Quantum bond vibrations in a C₂₂H₁₆⁻ skeleton with two six-membered rings and two eight-membered rings

In a Su–Schrieffer–Heeger model without Coulomb terms, 23 π electrons in all, each of spin ½, move on 22 carbon atoms, bonded along 1–2–3–4–5–6–7–8–9–10–11–12–7, 1–22–21–20–3, 8–19–20, 10–18–17–16–15–14–13–11. The one-electron matrix h has −t on each of the 25 bonds, and each t is the coordinate of its own untruncated oscillator, with the potential (t − 1)²/κ and the quantum ω. In units of an unstrained bond's hopping, κ = 0.5 and ω = 0.1. Enclose the ground energy E, counted from the free oscillators' zero-point energy.

Bounds are rounded outwards (lower ones down, upper ones up), and both terms of a bond's energy are rounded so as to lower it. The tables' gaps come from the printed numbers.

At t = 1, det(x + h) = (x − 1)(x + 1)(x²⁰ − 24x¹⁸ + 242x¹⁶ − 1338x¹⁴ + 4434x¹² − 9014x¹⁰ + 10984x⁸ − 7392x⁶ + 2236x⁴ − 152x² + 1). The occupied Hückel levels are −2.425, −2.215, −1.889, −1.644, −1.531, −1.463, −1.288, −1.000, −0.844, −0.287, −0.086, 0.086, the last singly, which before rounding give −29.257. A Lewis structure that doubles 1–22, 2–3, 4–5, 6–7, 8–19, 9–10, 11–12, 13–14, 15–16, 17–18, at t = 1.5, gives E ≤ −10·2.5 = −25.

At any geometry the electrons' energy is at least −tr|X| + μ, with X = h − μ, and tr|X| ≤ tr(A + XA⁻¹X)/2 for every matrix A > 0. That is quadratic in the t's, so H lies above a set of softened harmonic oscillators. For μ = 0 and a diagonal A, each atom adds −A/2. A bond gains −ct², with c the mean of 1/A on its two atoms, and its ground energy is −c/(1 − κc) + (ω/2)(√(1 − κc) − 1).
A = 2, as in McClelland's bound, gives E ≥ −22·1 − 25(0.6667 + 0.0067) = −38.835. Better, take A = 1.9 on the 16 atoms with two bonds and 2.3 on the six atoms with three bonds:
ten bonds of type 2–2: c = 10/19, 1 − κc = 14/19, energy −0.7143 − 0.0071
twelve bonds of type 2–3: c = 210/437, 1 − κc = 332/437, energy −0.6326 − 0.0065
three bonds of type 3–3: c = 10/23, 1 − κc = 18/23, energy −0.5556 − 0.0058
So E ≥ −(16·1.9 + 6·2.3)/2 − 10·0.7214 − 12·0.6391 − 3·0.5614 = −38.6674.

From above, relaxing the bonds to t = 1 + κp, with p the bond order, moves the levels to −3.09, −2.84, −2.44, −2.16, −2.00, −1.89, −1.66, −1.32, −1.12, −0.45, −0.13, 0.13, at an elastic cost of 4.439. From the unrounded levels, that determinant gives E ≤ −33.655, and mixing in states with one phonon and one electron–hole pair gives E ≤ −33.726 (30 ms). The tables give upper minus lower bound relative to the upper bound's gain over Hückel, here 4.469. The choice A = |X|, with μ at the Fermi level, makes the inequality exact at one geometry, but here μ lies on the half-filled level, so |X| is singular. The first two rows are worked above, and the last bound is a separate certificate with a full matrix A.
A | E ≥ | gap
a number | −38.835 | 114%
by number of bonds | −38.6674 | 111%
optimized (20 ms) | −34.148 | 9.4%

The optimized A leaves frequencies of 0.41 to 0.88 times ω. Against the determinant it loses 0.493, 26% of that in the potential's minimum and 74% in zero-point energy, while the phonon admixture gains 0.071. Uncertified:
bonds | relaxed t | mean t in the lower bound
1–2, 21–22 | 1.34 | 1.34
1–22 | 1.32 | 1.31
2–3 | 1.31 | 1.29
3–4 | 1.23 | 1.24
3–20 | 1.25 | 1.24
4–5 | 1.36 | 1.34
5–6 | 1.28 | 1.30
6–7 | 1.31 | 1.28
7–8 | 1.19 | 1.20
7–12 | 1.28 | 1.29
8–9 | 1.26 | 1.27
8–19 | 1.33 | 1.30
9–10 | 1.35 | 1.34
10–11 | 1.20 | 1.21
10–18 | 1.22 | 1.22
11–12 | 1.34 | 1.33
11–13 | 1.22 | 1.23
13–14 | 1.39 | 1.37
14–15, 16–17 | 1.24 | 1.25
15–16 | 1.38 | 1.37
17–18 | 1.39 | 1.38
19–20 | 1.24 | 1.26
20–21 | 1.30 | 1.29

one change | range of relaxed t | E ≥, optimized A | E ≤ | gap
ω = 0.03 | as above | −33.872 | −33.678 | 4.4%
ω = 0.3 | as above | −34.798 | −33.843 | 21%
ω = 0.5 | as above | −35.364 | −33.938 | 30%
ω = 1 | as above | −36.621 | −34.120 | 51%
κ = 0.1 | 1.04 to 1.07 | −30.279 | −30.149 | 15%
κ = 0.2 | 1.08 to 1.15 | −31.255 | −31.042 | 12%
κ = 0.3 | 1.12 to 1.22 | −32.223 | −31.935 | 11%
κ = 1.2 | 1.41 to 2.05 | −40.924 | −40.091 | 7.7%
κ = 1.5 | 1.47 to 2.34 | −43.877 | −42.865 | 7.4%